Levels of the smeared Cornell potential for charmonium, bounded by its classical partition function

In the continuum in three dimensions, H = −0.625∇² + V(r), in GeV and GeV⁻¹, for two quarks of mass 1.6, with V(r) = −0.6 erf(2r)/r + 0.18r. Bound the lowest level E for ℓ = 0, 1, 2, 4, 7, 9 and 10, from integrals of the Boltzmann factor e^(−tV). Errors, in brackets, are relative to the kinetic energy.

Bounds are rounded outwards (lower ones down, upper ones up). Errors come from the printed numbers, unless stated otherwise.

Dividing out r^ℓ makes each of these levels a ground state in D = 3 + 2ℓ dimensions. There the classical partition function is Z = cJ/(0.625t)^(D/2), with J = ∫r^(D−1) e^(−tV) dr and c = 2^(1−D)/Γ(D/2). Golden–Thompson gives e^(−tE) ≤ Z for every t (Symanzik's bound). One can instead bound the kinetic energy by the density's entropy (log-Sobolev), and then use Gibbs' variational principle. That raises the bound to E ≥ (D ln(e/2) − ln Z)/t, which is exact for an oscillator. For comparison, Hardy's inequality gives E ≥ min[V + 0.15625(D − 2)²/r²]. From above, ψ = e^(−tV/2) has the energy ⟨V⟩ + 0.15625t²⟨V′²⟩, where V′ = 0.18 + 0.6 erf(2r)/r² − 2.4e^(−4r²)/(√π r). Integrals are enclosed in interval arithmetic, and errors are measured from the middle of a validated node count's interval.

For ℓ = 0, D = 3, c = 1/(2√π) and 0.2722 < E < 0.2723, with a kinetic energy near 0.350.
- Hardy's inequality gives the minimum of V + 0.15625/r², at r ≈ 0.65, so E ≥ −0.376 (185%).
- Symanzik, at t = 4.6: J ≈ 22.21 and ln Z ≈ 0.251, so E ≥ −0.055 (94%).
- Log-Sobolev, at t = 4.2: J ≈ 19.752, so tE is at least about 0.9206 − 0.2701, and E ≥ 0.154 (34%). Numerically, Gibbs' step causes 88% of the unrounded error.
- The trial state, at t = 3.2: ⟨V⟩ ≈ 0.3747 and ⟨V′²⟩ ≈ 0.252537, so E ≤ 0.779 (145%).

The log-Sobolev bound in the other sectors:
ℓ | c | t | J | ln Z | lower
1 | 1/(12√π) | 6 | 59.987 | −2.2675 | 0.633 (17%)
2 | 1/(120√π) | 7.6 | 275.18 | −5.1959 | 0.966 (7.3%)
4 | 1/(30240√π) | 9.7 | 23420 | −10.7396 | 1.455 (2.5%)
7 | 1/(518918400√π) | 11.6 | 1.96245×10⁸ | −18.38326 | 2.0344 (1.2%)
9 | 1/(670442572800√π) | 12.5 | 2.31967×10¹¹ | −23.21882 | 2.3730 (0.91%)
10 | 1/(28158588057600√π) | 13 | 8.44607×10¹² | −25.86839 | 2.5327 (0.82%)

The other two lower bounds, the trial state's upper bound, and the true level with its uncertified kinetic energy:
ℓ | Hardy | Symanzik | trial state | E between | ⟨T⟩
1 | 0.410 (75%) | 0.388 (81%) | 1.053 (91%) | 0.6999 and 0.7000 | 0.386
2 | 0.769 (52%) | 0.698 (68%) | 1.201 (46%) | 0.9985 and 0.9986 | 0.443
4 | 1.286 (32%) | 1.133 (59%) | 1.535 (12%) | 1.4688 and 1.4689 | 0.565
7 | 1.890 (21%) | 1.623 (57%) | 2.078 (4.7%) | 2.04330 and 2.04331 | 0.735
9 | 2.239 (17%) | 1.904 (57%) | 2.409 (3.4%) | 2.38063 and 2.38064 | 0.840
10 | 2.404 (15%) | 2.036 (57%) | 2.568 (3.1%) | 2.53998 and 2.53999 | 0.890

Hardy beats Symanzik for ℓ = 1, 2, 4, 7, 9 and 10, but never beats log-Sobolev here.